A band-filling lower bound for the attractive Hubbard model on the NbO net at n = 1/2

Spin-½ electrons move on an infinite three-dimensional lattice with sites A, B and C in each cell. Each cell's bonds, with the far end's cell offset in brackets, are B–A(1,0,0), C–A(1,0,0), A–B(0,1,0), C–B(0,1,0), A–C(0,0,1), B–C(0,0,1). Each site has four bonds.

  H = −Σ_bonds t T_ij + Σ_sites U d_i,

with T_ij = Σ_σ (c†_iσ c_jσ + h.c.), n_i = n_i↑ + n_i↓ and d_i = n_i↑ n_i↓. Here t = 1 and U = −1. There are n = 1/2 electrons per site, or 3/2 per cell, and e is the ground-state energy per site. How well does Pauli's principle for the Hubbard operators bound e?

Bounds are rounded outwards (lower ones down, upper ones up). Gaps and percentages come from the printed numbers.

All sites are equivalent, so a ground state averaged over lattice symmetries and spin rotations has ⟨n_iσ⟩ = 1/4. Split c_σ into ξ_σ = c_σ(1 − n_−σ) and η_σ = c_σ n_−σ. Their mean anticommutators are 3/4 and 1/4, with no cross term. On a site Σ_σ η†η = 2d and ξ†η = 0, so for any μ and λ, H − μN is a quadratic form in (ξ, η). Each level ε of the hopping matrix gives it the block [[ε − μ, ε − λ], [ε − λ, ε − μ − 0.5]]. Since 0 ≤ A†A ≤ {A, A†} for any sum A of these operators, the matching block of occupations lies between 0 and diag(3/4, 1/4). Its least energy f is the sum of the negative eigenvalues of that diagonal matrix times the form's block. They solve E² − τE + D = 0, with τ the product's trace and D its determinant. With both spins,
  e ≥ 0.5μ + 2 avg f(ε),
where avg is the mean over the levels.

At wave vector k the levels solve ε³ − (6 + 2 cos(k₁ + k₂) + 2 cos(k₁ + k₃) + 2 cos(k₂ + k₃))ε + 4 cos k₁ + 4 cos k₂ + 4 cos k₃ + 4 cos(k₁ + k₂ + k₃) = 0. Let w sum the products of t over the walks of j steps from A to each site. By j:
    1: 1 on B(−1,0,0), C(−1,0,0), C(0,0,1), B(0,1,0). Σw² = 4.
    2: 4 on A; 1 on A(−1,−1,0), C(−1,−1,0), A(−1,0,−1), B(−1,0,−1), C(−1,0,1), B(−1,1,0), B, C, B(0,1,1), C(0,1,1), A(1,0,1), A(1,1,0). Σw² = 28.
    3: 7 on 4 sites; 2 on 8 sites; 1 on 20 sites. Σw² = 248.
    4: 28 on A; 12 on 8 sites; 10 on 4 sites; 4 on A(0,−1,−1), A(0,1,1); 3 on 16 sites; 2 on 4 sites; 1 on 28 sites. Σw² = 2556.
    5: 62 on 4 sites; 30 on 8 sites; 18 on 16 sites; 13 on 4 sites; 4 on 32 sites; 2 on 24 sites; 1 on 20 sites. Σw² = 29064.
    6: 248 on A; 140 on 8 sites; 111 on 4 sites; 72 on A(0,−1,−1), A(0,1,1); 56 on 16 sites; 40 on 4 sites; 28 on 8 sites; 23 on 16 sites; 16 on 4 sites; 8 on 8 sites; 6 on 32 sites; 5 on 16 sites; 4 on A(0,−2,−2), A(0,2,2); 3 on 8 sites; 2 on 16 sites; 1 on 28 sites. Σw² = 352552.
The moment M_j = avg ε^j is (−1)^j w at the start, and M_2j = Σw². So M_2 = 4, M_4 = 28, M_6 = 248 and M_8 = 2556, and odd ones vanish.

A site's |t| add up to 4, so x = ε/4 lies in [−1, 1], and any polynomial p(x) ≤ f there gives a bound. It suffices that p ≤ 0, p ≤ τ and p² − τp + D ≥ 0, which exact root isolation confirms. The mean of x^j is M_j/4^j.
  μ = −1.3, λ = −1: τ = ε + 1.175, D = 0.01875ε + 0.0075, p = −1.732x² + 1.004x − 0.146, and −0.65 + 2(−0.146 − 1.732 × 0.25) gives e ≥ −1.8080.
  μ = −2, λ = −1.8: τ = ε + 1.875, D = −0.01875ε − 0.045, p = −1.221x⁴ + 1.412x³ − 0.318x² − 0.047x − 0.026, and −1 + 2(−0.026 − 0.318 × 0.25 − 1.221 × 0.109375) gives e ≥ −1.4781.
  μ = −1.9, λ = −1.6: τ = ε + 1.775, D = 0.01875ε + 0.01875, p = 1.932x⁶ − 1.064x⁵ − 2.942x⁴ + 2.327x³ − 0.105x² − 0.138x − 0.011, and −0.95 + 2(−0.011 − 0.105 × 0.25 − 2.942 × 0.109375 + 1.932 × 31/512) gives e ≥ −1.4342.
For the last, with each entry rounded from its exact value:
ε | τ | D | roots | f | p
−4 | −2.225 | −0.056 | −2.250, 0.025 | −2.250 | −2.251
−3 | −1.225 | −0.038 | −1.255, 0.030 | −1.255 | −1.283
−2 | −0.225 | −0.019 | −0.290, 0.065 | −0.290 | −0.380
−1 | 0.775 | 0 | 0, 0.775 | 0 | −0.029
0 | 1.775 | 0.019 | 0.011, 1.764 | 0 | −0.011
1 | 2.775 | 0.038 | 0.014, 2.761 | 0 | −0.028
2 | 3.775 | 0.056 | 0.015, 3.760 | 0 | −0.002
3 | 4.775 | 0.075 | 0.016, 4.759 | 0 | −0.031
4 | 5.775 | 0.094 | 0.016, 5.759 | 0 | −0.001

Upper bounds come from trial states. Uncorrelated sites, filled at random so as to minimize just the on-site terms, have energy −0.25. A BCS state (on-site pair amplitudes up to 0.04) gives e ≤ −1.3268. Separate rods holding 13/18 of the bonds, in matrix-product states of bond dimension 50, give e ≤ −1.1191. A gap is the distance from a lower bound to −1.3268, relative to the energy −0.25 + 1.3268 = 1.0768 gained over the uncorrelated sites.

Higher degrees use longer walks:
highest degree allowed | μ | λ | lower bound | gap | seconds
2 | −1.3 | −1 | −1.8080 | 45% | 0.2
4 | −2 | −1.8 | −1.4781 | 14% | 0.2
6 | −1.9 | −1.6 | −1.4342 | 10% | 0.2
8 | −2.09 | −1.83 | −1.4103 | 7.8% | 0.2
12 | −1.97 | −1.71 | −1.3796 | 4.9% | 0.3
16 | −2 | −1.74 | −1.3693 | 3.9% | 0.4
24 | −2.01 | −1.74 | −1.3633 | 3.4% | 0.6

Bounding the two parts of H separately gives −1.2776 for the free band (at degree 24) and −0.25 for the on-site term, or −1.5276 together, a gap of 19%. The table's last row closes 82% of that. With λ = μ, so that no multiple of ξ†η = 0 is added to H − μ Σ c†c, degree 24 gives −1.4836 in place of −1.3633.

Anderson's bound instead spreads one cell of H − μN over equivalent terms of an operator h on the sites A000 B000 A001 C001 B011 A101, numbered from 1, and takes its lowest level over all particle numbers. Sites are named by position, so B100 is site B of cell (1,0,0). The best weights, at μ = −1.96, round to
  h = −3.18(T_14 + T_24 + T_46)/3 − 0.86 T_35 − 1.96 T_45 + 0.1 d_3 − 2.28 d_4 − 0.82 d_5 + 0.01(n_1 + n_2 + n_6)/3 + 0.48 n_3 + 3.68 n_4 + 1.71 n_5.
With 0, 1, 2, … electrons the lowest levels are about 0.00, −1.08, −2.321, −2.318, −2.314, −2.311, −2.308, −2.302, −2.295, −0.95, 0.31, 5.00, 8.76. The proved minimum gives e ≥ [−2.3212 − 1.96 × 1.5]/3 ≥ −1.7538. A separate certificate, not shown, has less rounded coefficients, and its own minimum over all particle numbers gives −1.7520.
Below, n varies, and new upper bounds are from mean-field states.
n | separate parts | degree 24 | cluster | upper bound
1/4 | −0.8693 | −0.7710 | −1.0229 | −0.7497
1/2 | −1.5276 | −1.3633 | −1.7520 | −1.3268
3/4 | −2.0279 | −1.8165 | −2.0906 | −1.7805
1 | −2.2620 | −2.0406 | −2.2656 | −1.9938
The cluster never beats the degree-24 bound here.

Result: −1.3633 ≤ e ≤ −1.3268, a gap of 3.4%. The lower bound comes from band filling at degree 24, by a separate certificate that is not shown.